Blume–Capel model on the fcc lattice, with J₁, J₂, J₃, J₄, J₅ and D

The infinite fcc lattice consists of the integer points (x, y, z) with x + y + z even, with metric R² = x² + y² + z². Each site has a spin S = 0 or ±1, and H = Σ J SᵢSⱼ + Σ D Sᵢ², counting each pair once, with couplings labelled by symmetry class.

class | R² | example | pairs per site
1 | 2 | (0,0,0) to (1,1,0) | 6
2 | 4 | (0,0,0) to (2,0,0) | 3
3 | 6 | (0,0,0) to (2,1,1) | 12
4 | 8 | (0,0,0) to (2,2,0) | 6
5 | 10 | (0,0,0) to (3,1,0) | 12

Bound the ground-state energy per site, E₀, for (J₁, J₂, J₃, J₄, J₅, D) = (6, −1, 3, −2, −7, 30), (−12, −5, 7, 7, −7, 65), (−12, 6, 2, 2, 2, −9) and (8, 4, 1, 1, −2, 14).

With spatial averages Q = ⟨S²⟩ and C = ⟨SᵢSⱼ⟩, the energy per site is E = 6J₁C₁ + 3J₂C₂ + 12J₃C₃ + 6J₄C₄ + 12J₅C₅ + DQ. An inequality that holds in every state of a small cluster can be averaged over all the cluster's symmetry images. That makes it a linear constraint on these moments in any configuration, periodic or not. Below, a, b, c, … are the values on a cluster's sites, in order, and brackets give the classes of their pairs. Each step adds a constraint that the last optimum violates, and minimizes E again. The steps were picked from a wider search, with the final certificate known.

For (6, −1, 3, −2, −7, 30), E = 30Q + 36C₁ − 3C₂ + 36C₃ − 12C₄ − 84C₅. Term by term, E ≥ −171 at the moments (Q, C₁, C₂, C₃, C₄, C₅) = (0, −1, 1, −1, 1, 1).
On the pair a (0,0,0), b (3,1,0) [in class 5], the integer N = b−a has ⟨N⟩ = 0 and ⟨N²⟩ = 2Q − 2C₅, so N(N−1) ≥ 0 gives L₁ = Q − C₅ ≥ 0. It was −1 at the last optimum; now linear programming gives E ≥ −141 at (1, −1, 1, −1, 1, 1).
On the triangle a (0,0,0), b (3,1,0), c (0,1,1) [ac in class 1; ab, bc in 5], (a−2b+c)(a−2b+c−1) ≥ 0 gives L₂ = 3Q + C₁ − 4C₅ ≥ 0. It was −2; now E ≥ −99 at (1, −1, 1, −1, 1, 1/2).
On (−2,0,0), (0,2,0), (1,0,1) [bc in 3; ab in 4; ac in 5], (b+c−2a)(b+c−2a−1) ≥ 0 gives L₃ = 3Q + C₃ − 2C₄ − 2C₅ ≥ 0. It was −1; now E ≥ −93 at (1, −1, 1, −1, 1/2, 1/2).
On (−2,0,0), (0,0,0), (1,1,0) [bc in 1; ab in 2; ac in 5], (b+c−2a)(b+c−2a−1) ≥ 0 gives L₄ = 3Q + C₁ − 2C₂ − 2C₅ ≥ 0. It was −1; now E ≥ −183/2 at (1, −1, 1/2, −1, 1/2, 1/2).
On (1,2,−1), (0,0,0), (2,1,1) [all pairs in class 3], ab + ac + bc ≥ −1 in all 3³ states, so L₅ = 1 + 3C₃ ≥ 0. It was −2; now E ≥ −143/2 at (1, −1, 1/2, −1/3, 5/6, 1/2).
On the sites of L₄, −ab − ac + bc ≥ −1 in all 3³ states, so L₆ = 1 + C₁ − C₂ − C₅ ≥ 0. It was −1; now E ≥ −137/2 at (1, −1, −1/2, −1/3, 5/6, 1/2).
On the tetrahedron a (0,0,0), b (3,1,0), c (3,0,1), d (0,1,1) [ad, bc in 1; ab, ac, bd, cd in 5], N = a−b−c+d has ⟨N⟩ = 0 and ⟨N²⟩ = 4Q + 4C₁ − 8C₅, so N(N−1) ≥ 0 gives L₇ = Q + C₁ − 2C₅ ≥ 0. It was −1; now E ≥ −37 at (1, 1, 1, −1/3, 1/3, 1).
On (0,0,0), (3,1,0), (1,0,1) [ac in 1; bc in 3; ab in 5], −ab − ac + bc ≥ −1 in all 3³ states, so L₈ = 1 − C₁ + C₃ − C₅ ≥ 0. It was −4/3; now E ≥ −107/3 at (1, 1/9, 5/9, −1/3, 7/9, 5/9).
On the tetrahedron a (0,−2,0), b (−2,0,0), c (1,1,0), d (0,0,2) [cd in 3; ad, bd in 4; ac, bc in 5], −ac − ad − bc − bd + 2cd ≥ −2 in all 3⁴ states, so L₉ = 1 + C₃ − C₄ − C₅ ≥ 0. It was −2/3; now E ≥ −83/3 at (1, 1/9, 5/9, −1/3, 1/9, 5/9).
The certificate is E + 83/3 = (23/3)L₅ + 3L₆ + 34L₇ + L₈ + 12L₉ + 4(1 − Q), in which no term is negative. From above, a search of periodic cells suggests S = −1 where z ≡ 0 mod 3; otherwise S = +1 (3-site cell). Per cell SᵢSⱼ sums to 2 over 18, 5 over 9, −12 over 36, 2 over 18 and 20 over 36 pairs, which matches the optimum, so E₀ = −83/3.
Relative to the ordering energy (a uniformly random configuration’s energy minus this one’s), 20 + 83/3 = 143/3, the gap went 301%, 238%, 150%, 137%, 134%, 92%, 86%, 20%, 17%, 0, and dropping one constraint reopens it to 32% (L₅), 2.8% (L₆), 69% (L₇), 2.8% (L₈) or 17% (L₉). For general couplings the multipliers are (4J₁ + J₂ + 12J₃ + 4J₄ + 4J₅)/3 on L₅, −3J₂ on L₆, 2J₁ + 2J₂ + 2J₄ − 4J₅ on L₇, 2J₄ − 4J₁ − J₂ − 4J₅ on L₈, −6J₄ on L₉ and 2J₁ + 2J₂ + 2J₄ − 4J₅ − D on (1 − Q). Varying J₂ alone, the proof holds for −3 ≤ J₂ ≤ 0.

For (−12, −5, 7, 7, −7, 65), E = 65Q − 72C₁ − 15C₂ + 84C₃ + 42C₄ − 84C₅. With L₁ to L₉, E ≥ −253/2 at (0, 1, 5/6, −1/3, −1, −1/3).
On a (−1,−1,0), b (2,0,0), c (1,1,0), d (0,2,0) [bc, cd in 1; ac, bd in 4; ab, ad in 5], N = a−b+c−d has ⟨N⟩ = 0 and ⟨N²⟩ = 4Q − 4C₁ + 4C₄ − 4C₅, so N(N−1) ≥ 0 gives L₁₀ = Q − C₁ + C₄ − C₅ ≥ 0. It was −5/3; now E ≥ −1480/27 at (7/27, 23/27, 1, −1/3, 11/27, −5/27).
On the tetrahedron a (0,0,0), b (1,1,0), c (−1,0,1), d (2,1,1), add these lines, whose means follow the arrows:
  2(c² + d²) + a² + b² → 6Q
  −2ab − 3(ac + bd) → −8C₁
  3(ad + bc) → 6C₃
  −4cd → −4C₅
Over 3⁴ states the least sum is 0, so L₁₁ = 3Q − 4C₁ + 3C₃ − 2C₅ ≥ 0. It was −88/27; now E ≥ −44 at (1, 1/3, 1, −1/3, −1/3, 1/3).
On the square a (0,0,0), b (2,0,0), c (0,2,0), d (2,2,0) [ab, ac, bd, cd in 2; ad, bc in 4], N = b+c−a−d has ⟨N⟩ = 0 and ⟨N²⟩ = 4Q − 8C₂ + 4C₄, so N(N−1) ≥ 0 gives L₁₂ = Q − 2C₂ + C₄ ≥ 0. It was −4/3; now E ≥ −1286/33 at (29/33, 5/33, 1/3, −1/3, −7/33, 17/33).
On (0,0,0), (3,1,0), (1,3,0) [bc in 4; ab, ac in 5], −ab − ac + bc ≥ −1 in all 3³ states, so L₁₃ = 1 + C₄ − 2C₅ ≥ 0. It was −8/33; now E ≥ −34 at (9/13, 1/13, 3/13, −1/3, −3/13, 5/13).
The certificate is E + 34 = (27/2)L₅ + 14L₁₀ + (29/2)L₁₁ + (15/2)L₁₂ + (41/2)L₁₃. Take S = −1 where z ≡ 0, 1 mod 4; otherwise S = +1 (4-site cell). Per cell SᵢSⱼ sums to 8 over 24, 4 over 12, −16 over 48, −8 over 24 and 16 over 48 pairs, and the moments are (1, 1/3, 1/3, −1/3, −1/3, 1/3), so E₀ = −34.
Relative to the ordering energy, 130/3 + 34 = 232/3, the gap went 120%, 27%, 13%, 6.4%, 0, and dropping one constraint reopens it to 35% (L₅), 13% (L₁₀), 16% (L₁₁), 13% (L₁₂) or 6.4% (L₁₃). The simpler choice of S = −1 where z ≡ 0 mod 3; otherwise S = +1 (3-site cell) has moments (1, 1/9, 5/9, −1/3, 1/9, 5/9), so the certificate's nonzero terms are L₁₀ = 4/9 and L₁₁ = 4/9, and it lies 14·(4/9) + (29/2)·(4/9) = 38/3 above the lower bound.

For (−12, 6, 2, 2, 2, −9), E = −9Q − 72C₁ + 18C₂ + 24C₃ + 12C₄ + 24C₅. With L₁ to L₁₃, E ≥ −143 at (1, 1, −1, −1/3, −1, −1).
On (0,0,0), (2,0,0), (1,1,0) [ac, bc in 1; ab in 2], (2c−a−b)(2c−a−b−1) ≥ 0 gives L₁₄ = 3Q − 4C₁ + C₂ ≥ 0. It was −2; now E ≥ −107 at (1, 3/4, 0, −1/3, −1, −1).
On (0,0,0), (1,1,0), (−1,0,1) [ab, ac in 1; bc in 3], −ab − ac + bc ≥ −1 in all 3³ states, so L₁₅ = 1 − 2C₁ + C₃ ≥ 0. It was −5/6; now E ≥ −99 at (1, 1/2, −1, 0, −1, −1).
On the sites of L₁₃, ab + ac + bc ≥ −1 in all 3³ states, so L₁₆ = 1 + C₄ + 2C₅ ≥ 0. It was −2; now E ≥ −75 at (1, 1/2, −1, 0, −2/3, −1/6).
On the sites of L₁₄, ab − ac − bc ≥ −1 in all 3³ states, so L₁₇ = 1 − 2C₁ + C₂ ≥ 0. It was −1; now E ≥ −59 at (1, 1/3, −1/3, −1/3, −7/9, −1/9).
On (0,0,0), (2,0,0), (0,2,0) [ab, ac in 2; bc in 4], ab + ac + bc ≥ −1 in all 3³ states, so L₁₈ = 1 + 2C₂ + C₄ ≥ 0. It was −4/9, but (1, 1/3, −1/3, −1/3, −1/3, −1/3) still reaches −59.
On the centred square a (0,0,0), b (2,0,0), c (1,1,0), d (0,2,0), e (2,2,0), add:
  −(ac + bc + cd + ce) → −4C₁
  ab + ad + be + de → 4C₂
  ae + bd → 2C₄
Over 3⁵ states the least sum is −2, so L₁₉ = 1 − 2C₁ + 2C₂ + C₄ ≥ 0. It was −2/3, but (1, 1/3, −1/3, −1/3, 1/3, −2/3) still reaches −59.
On (0,0,0), (3,1,0), (0,2,0) [ac in 2; ab, bc in 5], ab + ac + bc ≥ −1 in all 3³ states, so L₂₀ = 1 + C₂ + 2C₅ ≥ 0. It was −2/3; now E ≥ −57 at (1, 1/2, 0, 0, 0, −1/2).
The certificate is E + 57 = 24L₁₅ + 9L₁₆ + 9L₁₇ + 3L₁₉ + 3L₂₀ + 9(1 − Q). Take S = −1 where x + y − z ≡ 0, 2 mod 8; otherwise S = +1 (4-site cell). Per cell SᵢSⱼ sums to 12 over 24, 0 over 12, 0 over 48, 0 over 24 and −24 over 48 pairs, which matches the optimum, so E₀ = −57.
Relative to the ordering energy, −6 + 57 = 51, the gap went 169%, 98%, 82%, 35%, 3.9%, 3.9%, 3.9%, 0, and dropping one constraint reopens it to 51% (L₁₅), 12% (L₁₆), 7.1% (L₁₇), 3.9% (L₁₉) or 3.9% (L₂₀). As C₃ = L₁₅ − (1/2)L₁₆ − (3/2)L₁₇ + (1/2)L₁₉ + (1/2)L₂₀, any configuration within ε of E₀ has −(1/6)ε ≤ C₃ ≤ (1/6)ε.

For (8, 4, 1, 1, −2, 14), E = 14Q + 48C₁ + 12C₂ + 12C₃ + 6C₄ − 24C₅. With L₁ to L₂₀, E ≥ −136/3 at (1/3, −1, −1/3, −1/3, −1/3, −1/3).
On a (1,0,−1), b (0,0,0), c (2,0,0), d (1,1,0), e (1,3,0), f (1,0,1), add:
  2e² → 2Q
  ab + ac + ad + bd + bf + cd + cf + df → 8C₁
  af + bc − 2de → 0, in class 2
  −2(ae + be + ce + ef) → −8C₅
Over 3⁶ states the least sum is −2, so L₂₁ = 1 + Q + 4C₁ − 4C₅ ≥ 0. It was −4/3; now E ≥ −30 at (0, −7/12, −1/3, −1/3, −1/3, −1/3).
On a (1,1,−2), b (0,0,0), c (2,0,0), d (0,2,0), e (2,2,0), f (1,0,1), g (0,1,1), k (2,1,1), l (1,2,1), add:
  4a² + 2(f² + g² + k² + l²) → 12Q
  4(fg + fk + gl + kl) + 2(bf + bg + cf + ck + dg + dl + ek + el) → 32C₁
  4(fl + gk) + bc + bd + ce + de → 12C₂
  2(bk + bl + cg + cl + df + dk + ef + eg) − 3(ab + ac + ad + ae) → 4C₃
  be + cd → 2C₄
  −6(af + ag + ak + al) → −24C₅
Over 3⁹ states the least sum is −2, so L₂₂ = 1 + 6Q + 16C₁ + 6C₂ + 2C₃ + C₄ − 12C₅ ≥ 0. It was −22/3; now E ≥ −92/5 at (1, −1, 8/15, −1/3, 1/15, −8/15).
On a (0,0,0), b (1,1,0), c (2,2,0), d (1,0,1), e (0,1,1), f (2,1,1), g (1,2,1), k (2,0,2), l (1,1,2), m (0,2,2), add:
  5(a² + c² + k² + m²) + 4(b² + d² + e² + f² + g² + l²) → 44Q
  9(ab + ad + ae + bc + cf + cg + dk + em + fk + gm + kl + lm) + 8(bd + be + bf + bg + de + df + dl + eg + el + fg + fl + gl) → 204C₁
  8(bl + dg + ef) → 24C₂
  9(af + ag + al + bk + bm + cd + ce + cl + dm + ek + fm + gk) → 108C₃
  10(ac + ak + am + ck + cm + km) → 60C₄
Over 3¹⁰ states the least sum is 0, so L₂₃ = 11Q + 51C₁ + 6C₂ + 27C₃ + 15C₄ ≥ 0. It was −224/5; now E ≥ −116/25 at (1, −1, 2/75, 23/25, 1, −1/2).
On a (1,0,−1), b (0,1,−1), c (2,1,−1), d (0,0,0), e (2,0,0), f (1,1,0), g (0,2,0), k (2,2,0), l (0,1,1), m (2,1,1), o (1,2,1), add:
  2f² + a² + b² + c² + d² + e² + g² + k² + l² + m² + o² → 12Q
  3(af + bf + cf + df + ef + fg + fk + fl + fm + fo) + 2(ab + ac + ad + ae + bd + bg + ce + ck + dl + em + gl + go + km + ko + lo + mo) → 62C₁
  2(bc + bl + cm + de + dg + ek + gk + lm) → 16C₂
  2(ag + ak + al + am + be + bk + bo + cd + cg + co + dm + do + el + eo + gm + kl) → 32C₃
  2(ao + bm + cl + dk + eg) → 10C₄
Over 3¹¹ states the least sum is 0, so L₂₄ = 6Q + 31C₁ + 8C₂ + 16C₃ + 5C₄ ≥ 0. It was −76/15; now E ≥ −692/187 at (1, −371/561, −7/561, 1, −157/561, −181/1122).
On a (0,0,−2), b (0,−2,0), c (−2,0,0), d (1,1,0), e (1,0,1), f (0,1,1), add:
  3(a² + b² + c²) + 2(d² + e² + f²) → 15Q
  4(de + df + ef) → 12C₁
  −5(ad + be + cf) → −15C₃
  6(ab + ac + bc) → 18C₄
  −5(ae + af + bd + bf + cd + ce) → −30C₅
Over 3⁶ states the least sum is 0, so L₂₅ = 5Q + 4C₁ − 5C₃ + 6C₄ − 10C₅ ≥ 0. It was −507/187; now E ≥ −16/5 at (1, −2/21, −1/30, −4/35, −4/21, 17/42).
On the sites of L₂₄, add:
  ab + ac + ad + ae + af + bd + bf + bg + ce + cf + ck + df + dl + ef + em + fg + fk + fl + fm + fo + gl + go + km + ko + lo + mo → 26C₁
  bc + bl + cm + de + dg + ek + gk + lm → 8C₂
  ag + ak + al + am + be + bk + bo + cd + cg + co + dm + do + el + eo + gm + kl → 16C₃
  ao + bm + cl + dk + eg → 5C₄
Over 3¹¹ states the least sum is −5, so L₂₆ = 5 + 26C₁ + 8C₂ + 16C₃ + 5C₄ ≥ 0. It was −11/21; now E ≥ −62808/19655 at (3645/3931, −443/3931, −63/19655, −1591/19655, −589/3931, 1451/3931).
The certificate is E + 62808/19655 = (38742/19655)L₂₁ + (23226/19655)L₂₂ + (1028/19655)L₂₃ + (11124/19655)L₂₄ + (3804/19655)L₂₅ + (168/19655)L₂₆. Take S = 0 everywhere. Per cell SᵢSⱼ sums to 0 over 6, 0 over 3, 0 over 12, 0 over 6 and 0 over 12 pairs, and the moments are (0, 0, 0, 0, 0, 0), so −62808/19655 ≤ E₀ ≤ 0. The gap, (38742/19655)·1 + (23226/19655)·1 + (168/19655)·5 = 62808/19655, comes from L₂₁ = 1, L₂₂ = 1 and L₂₆ = 5. The search did not close it.
Relative to the ordering energy, 28/3, the gap went 486%, 321%, 197%, 50%, 40%, 34%, 34%, and dropping one constraint widens it to 48% (L₂₁), 97% (L₂₂), 49% (L₂₄) or 40% (L₂₅). Dropping another loses only 0.17% (L₂₃) or 0.048% (L₂₆) of that energy.

The searches whose results were kept took 0.9 s.